Temple and Schur bounds for Mn₄ as a butterfly

All 4 sites are Mn²⁺ (s = 5/2). H = Σ J Sᵢ·Sⱼ over 5 bonds (model values, cm⁻¹):
J = 4 on 1–4, 2–3
J = 3 on 1–3, 2–4
J = 2 on 1–2
Bound E(S), the lowest energy of total spin S, and find the ground state's spin.

Bounds are rounded outwards (lower ones down, upper ones up), and the squared elements w and the terms of Schur's sum are rounded up. Errors and differences come from the printed numbers.

With S(…) summing spins, H is H₀ = 2 S₁·S₂ + 3 S(1,2)·S(3,4) plus V = S₁·S₄ + S₂·S₃. If S(1,2) and S(3,4) have spins a and b, H₀ has Kambe's levels ε = −0.5 a(a+1) − 1.5 b(b+1) + 1.5 S(S+1) − 17.5. Piece by piece,
  S₁·S₄ ≥ −(5/2)×(5/2 + 1) = −8.75
  S₂·S₃ ≥ −(5/2)×(5/2 + 1) = −8.75
So V ≥ −8.75 − 8.75 = −17.5.

By Weyl, a sector's nth level is at least its nth ε − 17.5; ρ is this bound for n = 2. Its first Kambe state has ⟨H⟩ = η ≥ E, where each bond of V adds J × projection factors × the dot product of the groups it joins. V's squared elements w to other states follow from 6j symbols, and only nonzero ones are listed. Temple gives E ≥ η − Σw/(ρ − η) if η < ρ. The Schur complement gives E ≥ L if L < ρ and Σ w/(ε − 17.5 − L) ≤ η − L.

S = 0, 6 multiplets: (a, b) = (5, 5) at ε = −77.5, (4, 4) at −57.5, (3, 3) at −41.5, (2, 2) at −29.5, …
  η = −77.5 + 1×(1/2)×(1/2)×(−30) + 1×(1/2)×(1/2)×(−30) = −92.5, and ρ = −75.
  To (4, 4) at −57.5: w = (1 + 1)²×275/144 < 7.639
  Temple: E ≥ −92.5 − 7.639/17.5 ≥ −92.937.
  Schur: L = −92.927 works, as 7.639/17.927 ≤ 0.4262 ≤ 0.427.

S = 1, 15 multiplets: (a, b) = (5, 5) at ε = −74.5, (4, 5) at −69.5, (5, 4) at −59.5, (4, 4) at −54.5, …
  η = −74.5 + 1×(1/2)×(1/2)×(−29) + 1×(1/2)×(1/2)×(−29) = −89, and ρ = −87.
  To (4, 4) at −54.5: w = (1 + 1)²×11/6 < 7.334
  Temple: E ≥ −89 − 7.334/2 ≥ −92.667, worse than Weyl's −92.
  Schur: L = −89.421 works, as 7.334/17.421 ≤ 0.421 ≤ 0.421.

Diagonalization certifies −92.80879 ≤ E(0) ≤ −92.80878. Errors from that upper end, relative to η − E ≈ −92.5 + 92.80878 = 0.30878, with Schur and Ritz keeping the lowest Kambe states exactly:
  Weyl: ≥ −95 (710%)
  Temple: ≥ −92.937 (42%)
  1 state: ≥ −92.927 (38%), ≤ −92.5 (100%)
  2 states: ≥ −92.8111 (0.75%), ≤ −92.8019 (2.2%)
  3 states: ≥ −92.80883 (0.016%), ≤ −92.80866 (0.039%)
Second-order perturbation theory, −92.5 − 7.639/20 ≈ −92.882, is too low by 24% of η − E.

For other spins Weyl gives E(2) ≥ −86 from (5, 5), E(3) ≥ −77 from (5, 5), E(4) ≥ −65 from (5, 5), and no less for the rest. So S = 0 is lowest, by between −89.421 + 92.80878 = 3.38778 and −89 + 92.80879 = 3.80879 cm⁻¹.